Slowest relaxation of a stirred mixture of 3 species

N particles react by
2A ⇌ 2B, k = 1 forward, 1 back
A + B ⇌ A + C, k = 2 forward, 3 back
A + C ⇌ 2B, k = 6 forward, 4 back
A + C ⇌ B + C, k = 1 forward, 1 back
2B ⇌ 2C, k = 8 forward, 18 back
at rates k·nn′/N, or k·n(n − 1)/N for like reactants. Bound the master equation's least nonzero decay rate Δ, over all compositions, as N → ∞.

All bounds are rounded outwards (lower ones down, upper ones up). The percentage width comes from the printed bounds.

Write dp/dt = −Hp/N. Detailed balance holds at A:B:C = 3:3:2, so H is similar to a sum of positive terms hᵢⱼ, one for each pair of particles. Two particles: H = [[2,0,0,−2,0,0], [0,2,−3,0,0,0], [0,−2,10,−8,−1,0], [−2,0,−6,26,0,−36], [0,0,−1,0,1,0], [0,0,0,−16,0,36]] on AA,AB,AC,BB,BC,CC. So a pair term has norm at most 55.968.

Upper bounds. The fractions obey a′ = −2a² − 7ac + 6b² + bc, b′ = 2a² − 2ab + 16ac − 26b² − bc + 36c², c′ = 2ab − 9ac + 20b² − 36c². Near an equilibrium, linear observables are eigenfunctions up to an error of order 1/√N, so each nonzero eigenvalue x of the linearized dynamics is at least Δ. Its matrix is minus the Jacobian. For example, by composition A:B:C,
3:3:2 has [[26,−38,18], [−38,164,−189], [12,−126,171]]/8, x(8x² − 361x + 1410) = 0, so Δ ≤ 4.3193.

Lower bounds. H² sums products of pair terms that coincide (≥ 0), share one particle (T) or are disjoint (R ≥ 0). If T + tR ≥ κH for n particles and some fixed t, averaging over the n-subsets of N particles gives T + tR(n − 3)/(N − 3) ≥ κH(N − 2)/(n − 2). For large N the left side is at most H², so Δ ≥ κ/(n − 2). For n = 3, κ is the least generalized eigenvalue away from the zero mode. On the class of connected states on which H acts:
AAA,AAB,AAC,ABB,ABC,ACC,BBB,BBC,BCC,CCC: H = [[6,0,0,−2,0,0,0,0,0,0], [0,6,−6,0,0,0,−6,0,0,0], [0,−4,22,−8,−1,0,0,−2,0,0], [−6,0,−12,30,−3,−36,0,0,0,0], [0,0,−2,−4,13,−6,−24,−2,0,0], [0,0,0,−16,−2,56,0,−8,−2,0], [0,−2,0,0,−6,0,78,0,−36,0], [0,0,−2,0,−1,−12,0,28,0,−108], [0,0,0,0,0,−2,−48,0,38,0], [0,0,0,0,0,0,0,−16,0,108]], T = [[24,0,0,−16,6,0,0,0,0,0], [0,44,−96,24,27,0,−336,12,144,0], [0,−64,292,−124,2,6,48,−42,0,0], [−48,24,−186,272,−15,−846,0,312,72,0], [24,36,4,−20,174,−174,−1320,−32,582,216], [0,0,4,−376,−58,1642,144,−380,−166,0], [0,−112,24,0,−330,108,4056,0,−1944,0], [0,8,−42,208,−16,−570,0,1306,12,−7992], [0,64,0,32,194,−166,−2592,8,1300,0], [0,0,0,0,16,0,0,−1184,0,7776]], κ = −6.957
That proves nothing.

Lower bounds on Δ as n grows. Knabe's version uses only the n-particle gap ε and the pair term's norm, and the other columns are κ/(n − 2):
n | largest matrix | gap ε of H ≥ | Knabe (ε − 55.968)/(n − 2) | t = 0 | t = 1 | t = 100 | seconds
3 | 10 | 5.067 | none | fails (≈ −7.0) | fails (≈ −7.0) | fails (≈ −7.0) | 0.01
4 | 15 | 10.3 | none | fails (≈ −1.1) | 0.104 | 3.92 | 0.02
5 | 21 | 14.89 | none | 0.741 | 1.82 | 4.18 | 0.02
7 | 36 | 23.88 | none | 1.96 | 2.87 | 4.262 | 0.02
10 | 66 | 37.06 | none | 2.46 | 3.42 | 4.288 | 0.03
15 | 136 | 58.78 | 0.216 | 2.75 | 3.77 | 4.301 | 0.09
25 | 351 | 102 | 2.00 | 2.93 | 4.01 | 4.3098 | 0.7

So 4.3098 ≤ Δ ≤ 4.3193, a width of 0.22% of the upper bound. A worst state (uncertified) at n = 25, t = 100 has mean composition 38:37:25%, against 37.5:37.5:25.0% for the best equilibrium above.